Lehmann's bounds on two ¹Σg⁺ levels of Li₂H₂⁶⁺ (line, R = 1.25 bohr)

Two electrons move in the continuum around fixed nuclei: H(1), Li(1), Li(2) and H(2) lie on a line in that order, with spacing R, where R = 1.25. In atomic units Ĥ = h₁ + h₂ + 1/r₁₂, with h = −∇²/2 − 1/r_H(1) − 3/r_Li(1) − 3/r_Li(2) − 1/r_H(2). Energies omit the nuclear repulsion, 2·3/1.25 + 9/1.25 + 2·3/2.5 + 1/3.75 ≈ 14.667. The point group is D∞h, of whose rotations about the z axis only multiples of 45° are used to sort the states. In the sector ¹Σg⁺ (totally symmetric), the levels are E₀ ≤ E₁ ≤ …, with each multiplet counted once. Enclose the lowest few together.

Energy bounds are rounded outwards (lower ones and ρ down, upper ones up), and certified gaps are rounded up. The height above E₀ and its percentage come from the printed bounds.

The states of h below −1.44 are counted by the eigenvalues above 1 of its Birman–Schwinger kernel. Expanding that in 2024 Sturmians, with a bound on the rest, shows that eigenvalue number 31 is at most 0.981, so there are only 30: 6×σg + 4×σu + 4×πu + 2×πg + 2×δg + δu + φu. Gaussian orbitals |i⟩ approximate those, and 2×σg + σu + πg + πu more allow for correlation. Bounds on their residuals prove h ≥ Σ eᵢ|i⟩⟨i| − 1.44(1 − P), where P projects on all 37. These are the main ones used below, with their radius about the centre of charge, their mean inverse distance from each kind of centre (which shows where they sit) and their e:

orbital | √⟨r²⟩ | ⟨1/r_H(1)⟩ | ⟨1/r_Li(1)⟩ | e
1σg | 0.761 | 0.58 | 1.90 | −8.536
1σu | 0.873 | 0.62 | 2.01 | −7.520
2σg | 1.66 | 0.86 | 0.83 | −4.132
2σu | 1.9 | 0.88 | 0.77 | −3.709
3σg | 1.6 | 0.47 | 0.90 | −3.510
4σg | 2.4 | 0.61 | 0.67 | −2.360
5σg | 3.0 | 0.36 | 0.48 | −2.042

Without repulsion a configuration has its bare energy, the sum of its e. A state with an electron outside P is only known to lie above −8.536 − 1.44 = −9.976, a ceiling on every bound from these orbitals. Bazley's projection restores part of the repulsion: by Cauchy–Schwarz, 1/r₁₂ is at least the operator that is (Q r₁₂ Q)⁻¹ on a set Q of configurations and 0 elsewhere, so that replacement lowers every level.

Alone in Q, a configuration is lifted by 1/⟨r₁₂⟩, which is less than its true ⟨1/r₁₂⟩, while the others stay at their bare energies. The lowest few are:

sector | configuration | bare | ⟨r₁₂⟩ | bare + 1/⟨r₁₂⟩ | ⟨1/r₁₂⟩
¹Σg⁺ | (1σg)² | −8.536 − 8.536 = −17.072 | 0.9721 | −16.04 | 1.41
¹Σg⁺ | (1σu)² | −7.520 − 7.520 = −15.040 | 1.093 | −14.13 | 1.39
¹Σg⁺ | 1σg 2σg | −8.536 − 4.132 = −12.668 | 1.641 | −12.06 | 0.871
¹Σg⁺ | 1σg 3σg | −8.536 − 3.510 = −12.046 | 1.605 | −11.42 | 0.839
¹Σg⁺ | 1σu 2σu | −7.520 − 3.709 = −11.229 | 1.924 | −10.71 | 0.755
¹Σg⁺ | 1σg 4σg | −8.536 − 2.360 = −10.896 | 2.282 | −10.46 | 0.691
¹Σg⁺ | 1σg 5σg | −8.536 − 2.042 = −10.578 | 2.942 | −10.24 | 0.457

That projection supplies a ρ ≤ Eₙ. Take the lowest n Ritz functions ψ of K correlated Gaussians, with upper bounds λ and residuals r = (Ĥ − λ)ψ. If their matrix of (Ĥ − x)(Ĥ − ρ) has k negative eigenvalues, then at least k levels lie between x and ρ, so Eₙ₋ₖ > x. That is Lehmann's bound. Even with half its kinetic energy, h is certified to stay above −14.3. So with T the electrons' kinetic energy and any s > 0, Ĥ + c ≥ (T + s)/2 for c = 28.6 + s/2. Dividing the product by Ĥ + c gives a weighted bound, in which (ρ + c)μ takes the place of ‖r‖² when x is near λ, for a certified μ ≥ 2⟨r|(T + s)⁻¹|r⟩. For comparison, "one by one" estimates the gap from applying that to single functions from the top down, each taking as its ρ the better of the result for the level above and Bazley's bound on it.

¹Σg⁺ has 8·9/2 (σg⊗σg) + 5·6/2 (σu⊗σu) + 5·6/2 (πu⊗πu) + 3·4/2 (πg⊗πg) + 2·3/2 (δg⊗δg) + 1·2/2 (δu⊗δu) + 1·2/2 (φu⊗φu) = 77 configurations. With Q made from the lowest orbitals:

orbitals | size of Q | E₀ ≥ | E₁ ≥ | E₂ ≥
1 | 1 | −16.044 | −15.040 | −12.668
2 | 2 | −15.985 | −13.952 | −12.668
4 | 3 | −15.978 | −13.949 | −12.668
5 | 5 | −15.960 | −13.938 | −12.046
7 | 10 | −15.950 | −13.891 | −12.006
13 | 14 | −15.947 | −13.888 | −12.005
18 | 29 | −15.938 | −13.866 | −11.970
30 | 49 | −15.934 | −13.855 | −11.964
32 | 61 | −15.920 | −13.826 | −11.940
37 | 77 | −15.897 | −13.770 | −11.938

Take n = 2, ρ = −11.938, s = 5 and c = 31.1. In brackets is each Ritz value's gap to its weighted lower bound, with both rounded outwards:

K | λ₀ | λ₁ | seconds
8 | −15.794 (0.501) | −13.552 (1.700) | 0.6
16 | −15.829 (0.120) | −13.616 (0.348) | 1.2
32 | −15.838 (0.020) | −13.630 (0.070) | 2.9
64 | −15.8402 (0.0024) | −13.6329 (0.0089) | 8.5
128 | −15.84042 (0.00021) | −13.63319 (0.00075) | 28
256 | −15.840433 (0.000021) | −13.633220 (0.000075) | 100

At K = 256, the certified gaps compare with the estimates from the matrix's diagonal alone:

level | ‖r‖²/(ρ − λ) | unweighted gap | μ(ρ + c)/(ρ − λ) | weighted gap | one by one
E₀ | 0.438/3.902433 ≈ 0.11 | 0.12 | 4.05×10⁻⁶·19.162/3.902433 ≈ 2.0×10⁻⁵ | 0.000021 | 3.2×10⁻⁵
E₁ | 0.530/1.695220 ≈ 0.31 | 0.32 | 6.61×10⁻⁶·19.162/1.695220 ≈ 7.5×10⁻⁵ | 0.000075 | 7.5×10⁻⁵

level | leading configurations (uncertified) | best enclosure | height above E₀
E₀ | (1σg)² 93%, (1σu)² 5% | [−15.840454, −15.840433] | —
E₁ | (1σu)² 91%, (1σg)² 5% | [−13.633295, −13.633220] | [2.207138, 2.207234] (±0.0022%)